The anatomy of a DQG certificate for the aniline radical cation (C₆H₇N⁺), (9e, 9o)

The model geometry is planar C2v, with these bond lengths in Å: C1–N 1.33; C1–C2, C1–C6 1.43; C2–C3, C5–C6 1.37; C3–C4, C4–C5 1.40; N–H1, N–H2 1.01; C2–H3, C6–H7 1.08; C3–H4, C5–H6 1.08; C4–H5 1.08. Angles: C2–C1–N 120°, C3–C2–C1 120°, H1–N–C1 121°, H3–C2–C1 119°, H4–C3–C2 120°. H is the Coulomb Hamiltonian of 9 electrons in the 9 natural orbitals of a ²B₁ CASSCF/6-31G solution, with 20 inner orbitals (12 a₁, 8 b₂) kept full. This finite model is defined by its integrals in double precision, and its lower bounds say nothing about the continuum.

Orbitals (C2v labels; main atomic weights):
1 (a₁): σ(C1–N); N 2p 47%, C1 2p 33%
2 (b₁): π(C–N, C–C); N 2p 37%, C1 2p 35%
3 (b₁): π(C–C); C3/C5 2p 38%, C4 2p 25%, N 2p 24%
4 (a₂): π(C2–C3, C5–C6); C2/C6 2p 53%, C3/C5 2p 47%
5 (b₁): mixed π; C2/C6 2p 33%, C4 2p 33%, N 2p 22%
6 (a₂): π*(C2–C3, C5–C6); C3/C5 2p 53%, C2/C6 2p 47%
7 (b₁): π*(C–N, C–C); C3/C5 2p 36%, C4 2p 35%
8 (b₁): π*(C–N, C–C); C2/C6 2p 35%, C1 2p 33%
9 (a₁): σ*(C1–N); C1 2p 35%, N 2p 26%, C1 2s 21%

The determinant Φ with occupations |222210000⟩ and unpaired spins up lies at −285.3754 hartree. E is H's lowest doublet eigenvalue, in millihartree (mEh) from there, and −E will be called the correlation energy. Which spin and symmetry blocks of the D, Q and G conditions carry the lower bound, and which squares hold its slack?

Energy bounds are rounded outwards (lower ones down, upper ones up). The gaps and percentages that follow come from the printed numbers, except the channels' shares in Φ and Ψ, which are rounded to add up to 100%.

⟨H⟩ is linear in the one- and two-electron density matrices (the moments), so its minimum under conditions that every state obeys is a lower bound, here certified in interval arithmetic. The minimizing moments are called the optimum. With annihilators a, occupations n = a†a and their total N, ⟨B†B⟩ ≥ 0 for any linear combination B of monomials aa (D), a†a† (Q) or a†a (G). For aaa (T1) or a†aa (T2), the three-electron terms cancel in ⟨B†B + BB†⟩ ≥ 0. T2′ is ⟨B†B + CC†⟩ ≥ 0, where C is of type a†aa and B adds single annihilators to it. The moments are averaged over the doublet (Φ's and Ψ's below, too), and obey the sum rules ⟨S²⟩ = 3/4 and ⟨X(N − 9)⟩ = 0 for X = 1 or a†a. So the 9 electrons form 12 singlet and 24 triplet pairs, as do the 9 holes. The singlet operators are P(p,q) = (a_p↑a_q↓ + a_q↑a_p↓)/√2, P(p,p) = a_p↑a_p↓ and C(p,q) = (a†_p↑a_q↑ + a†_p↓a_q↓)/√2, and the triplets are represented by R(p,q) = a_p↑a_q↑ and M(p,q) = a†_p↑a_q↓. Each condition thus splits into a singlet and a triplet channel, which are matrices with a row for each operator.

Full CI (2,308 ²B₁ functions) gives a state Ψ with the leading weights |222210000⟩ 0.854, |221210100⟩ 0.023, |222111000⟩ 0.022, |222012000⟩ 0.018, |221111100⟩ 0.0092, |221121000⟩ 0.0053 and occupations 1.979, 1.959, 1.924, 1.893, 1.011, 0.104, 0.072, 0.036, 0.021. Ψ proves E ≤ −123.053 and is numerically exact, so a lower bound's gap to that is its own slack. DQG gives E ≥ −152.1 in 0.3 s, a gap of 29.047 mEh, or 24% of the correlation energy.

The multipliers found write H − L = Σ w B†B, with L the bound and w ≥ 0 in mEh, up to the sum rules and the spin average. So in Φ the squares add up to −L = 152.1 mEh. These are the largest, with the leading terms of each normalized B (all such details are uncertified).
block | terms of B that annihilate Φ | its other terms | w | ⟨B†B⟩ in Φ | product
G singlet A₁ | 0.66 C(1,9) − 0.35 C(9,9) + 0.20 C(6,6) + … | −0.33 C(1,1) + 0.19 C(4,4) + 0.12 C(3,3) + 0.10 C(5,5) − 0.08 C(5,3) + … | 1665 | 0.019 | 31.6
G singlet A₁ | 0.64 C(1,9) + 0.28 C(9,9) + 0.24 C(7,8) + … | 0.26 C(1,1) − 0.17 C(3,3) − 0.15 C(4,4) + 0.11 C(2,2) − 0.10 C(5,5) + … | 939 | 0.019 | 17.8
G triplet A₁ | 0.51 M(3,8) − 0.41 M(4,6) − 0.41 M(3,7) + … | 0.12 M(6,4) + 0.09 M(5,5) − 0.08 M(7,5) + 0.07 M(7,3) − 0.03 M(8,3) + … | 313 | 0.028 | 8.76
G singlet A₁ | 0.39 C(2,5) + 0.38 C(4,6) − 0.36 C(3,7) + … | 0.14 C(4,4) − 0.14 C(1,1) + 0.11 C(7,5) + 0.10 C(6,4) + 0.09 C(5,3) + … | 293 | 0.029 | 8.50
That is 44% of the sum.

In Ψ they add up to the gap, and the bound would be exact if every B annihilated Ψ. These are the largest there.
block | terms of B that annihilate Φ | its other terms | w | ⟨B†B⟩ in Ψ | product
G singlet A₁ | 0.64 C(1,9) + 0.28 C(9,9) + 0.24 C(7,8) + … | 0.26 C(1,1) − 0.17 C(3,3) − 0.15 C(4,4) + 0.11 C(2,2) − 0.10 C(5,5) + … | 939 | 0.0023 | 2.16
G singlet B₂ | 0.40 C(6,8) − 0.40 C(3,4) − 0.39 C(5,6) + … | −0.13 C(6,5) − 0.08 C(5,4) + 0.06 C(7,4) + 0.03 C(6,3) + 0.03 C(8,4) + … | 462 | 0.0043 | 1.99
G singlet A₁ | 0.66 C(1,9) − 0.35 C(9,9) + 0.20 C(6,6) + … | −0.33 C(1,1) + 0.19 C(4,4) + 0.12 C(3,3) + 0.10 C(5,5) − 0.08 C(5,3) + … | 1665 | 0.00093 | 1.55
D triplet A₁ | 0.62 R(4,6) + 0.44 R(3,7) − 0.41 R(5,7) + … | −0.05 R(3,5) + 0.01 R(2,3) + 0.01 R(2,5) | 153 | 0.0090 | 1.38
That is 24% of the sum.

Each channel's share of those two sums, over all its squares before rounding, and the bound without it:
channel | rows | in Φ | in Ψ | E ≥ without it | factor on the gap
D singlet | 45 | 14% | 12% | −162.5 | ×1.36
D triplet | 36 | < 1% | 8% | −153.2 | ×1.04
Q singlet | 45 | 15% | 10% | −162.7 | ×1.36
Q triplet | 36 | < 1% | 2% | −152.4 | ×1.01
G singlet | 81 | 51% | 40% | −1024 | ×31.0
G triplet | 81 | 20% | 28% | −169.0 | ×1.58

Without the G singlet, the optimum violates G, for example on orbitals 1 [σ(C1–N)] and 3 [π(C–C)]. Take B₁ = a†₁↑a₃↑ and B₂ = a†₁↓a₃↓.
rounded mean of | Ψ | optimum
B₁†B₁ = (1−n₁↑)n₃↑ = n₃↑ − n₁↑n₃↑ | 0.009 | −0.030
B₂†B₂ = (1−n₁↓)n₃↓ = n₃↓ − n₁↓n₃↓ | 0.009 | −0.030
B₁†B₂ = a†₃↑a₁↑a†₁↓a₃↓ = −a†₁↓a†₃↑a₃↓a₁↑ | 0.001 | −0.158
The last column's −0.030 for B₁ is already impossible, and the cross term makes it worse. For B = B₁ + B₂, ⟨B†B⟩ = −0.030 − 0.030 − 2×0.158 = −0.376, against 0.020 in Ψ.

Without the G triplet, the optimum violates G, for example on orbitals 1 [σ(C1–N)] and 9 [σ*(C1–N)]. Take B₁ = a†₁↑a₁↓ and B₂ = a†₉↑a₉↓.
rounded mean of | Ψ | optimum
B₁†B₁ = (1−n₁↑)n₁↓ = n₁↓ − n₁↑n₁↓ | 0.006 | 0.002
B₂†B₂ = (1−n₉↑)n₉↓ = n₉↓ − n₉↑n₉↓ | 0.006 | 0.001
B₁†B₂ = a†₁↓a₁↑a†₉↑a₉↓ = a†₁↓a†₉↑a₉↓a₁↑ | −0.005 | −0.007
In the last column the cross term's size exceeds the Cauchy–Schwarz limit √(0.002×0.001) = 0.001. For B = B₁ + B₂, ⟨B†B⟩ = 0.002 + 0.001 − 2×0.007 = −0.011, against 0.002 in Ψ.

Without the Q singlet, the optimum violates Q, for example on orbitals 4 [π(C2–C3, C5–C6)] and 5 [mixed π]. Take B₁ = a†₄↑a†₄↓ and B₂ = a†₅↑a†₅↓.
rounded mean of | Ψ | optimum
B₁†B₁ = (1−n₄↑)(1−n₄↓) = 1 − n₄↑ − n₄↓ + n₄↑n₄↓ | 0.026 | −0.004
B₂†B₂ = (1−n₅↑)(1−n₅↓) = 1 − n₅↑ − n₅↓ + n₅↑n₅↓ | 0.008 | −0.006
B₁†B₂ = a₄↓a₄↑a†₅↑a†₅↓ = a†₅↑a†₅↓a₄↓a₄↑ | −0.001 | −0.052
The last column's −0.006 for B₂ is already impossible, and the cross term makes it worse. For B = B₁ + B₂, ⟨B†B⟩ = −0.004 − 0.006 − 2×0.052 = −0.114, against 0.032 in Ψ.

Without the D singlet, the optimum violates D, for example on orbitals 5 [mixed π] and 9 [σ*(C1–N)]. Take B₁ = a₅↓a₅↑ and B₂ = a₉↓a₉↑.
rounded mean of | Ψ | optimum
B₁†B₁ = n₅↑n₅↓ | 0.019 | 0.067
B₂†B₂ = n₉↑n₉↓ | 0.005 | 0.007
B₁†B₂ = a†₅↑a†₅↓a₉↓a₉↑ | 0.000 | −0.038
In the last column the cross term's size exceeds the Cauchy–Schwarz limit √(0.067×0.007) = 0.022. For B = B₁ + 2B₂, ⟨B†B⟩ = 0.067 + 4×0.007 − 4×0.038 = −0.057, against 0.039 in Ψ.

Without the D triplet, the optimum violates D, for example on orbitals 4 [π(C2–C3, C5–C6)], 5 [mixed π], 6 [π*(C2–C3, C5–C6)] and 7, 8 [π*(C–N, C–C)]. Take B₁ = a₆↑a₄↑, B₂ = a₇↑a₅↑ and B₃ = a₈↑a₅↑.
rounded mean of | Ψ | optimum
B₁†B₁ = n₄↑n₆↑ | 0.0191 | 0.0114
B₂†B₂ = n₅↑n₇↑ | 0.0125 | 0.0113
B₃†B₃ = n₅↑n₈↑ | 0.0088 | 0.0094
B₁†B₂ = a†₄↑a†₆↑a₇↑a₅↑ | −0.0013 | 0.0079
B₁†B₃ = a†₄↑a†₆↑a₈↑a₅↑ | 0.0040 | 0.0101
B₂†B₃ = n₅↑a†₇↑a₈↑ | 0.0002 | −0.0028
For B = B₁ − B₂ − B₃, the last column gives ⟨B†B⟩ = 0.0114 + 0.0113 + 0.0094 − 2×0.0079 − 2×0.0101 − 2×0.0028 = −0.0095, against 0.0354 in Ψ.

Dropping a single symmetry block of G gives these lower bounds, and factors on the gap.
symmetry | rows | singlet | triplet
A₁ | 33 | −843 (×24.8) | −167.4 (×1.53)
A₂ | 8 | −152.1 (×1.00) | −152.1 (×1.00)
B₁ | 20 | −154.6 (×1.09) | −152.1 (×1.00)
B₂ | 20 | −195.7 (×2.50) | −156.7 (×1.16)

Adding three-index channels to DQG, one at a time:
added | rows | E ≥ | gap closed | seconds
T1 doublet | 240 | −135.22 | 58% | 0.6
T1 quartet | 84 | −147.8 | 15% | 0.3
T2′ doublet | 738 | −125.20 | 93% | 3.5
T2′ quartet | 324 | −140.23 | 41% | 0.8
all four | 1386 | −124.943 | 93% | 5.0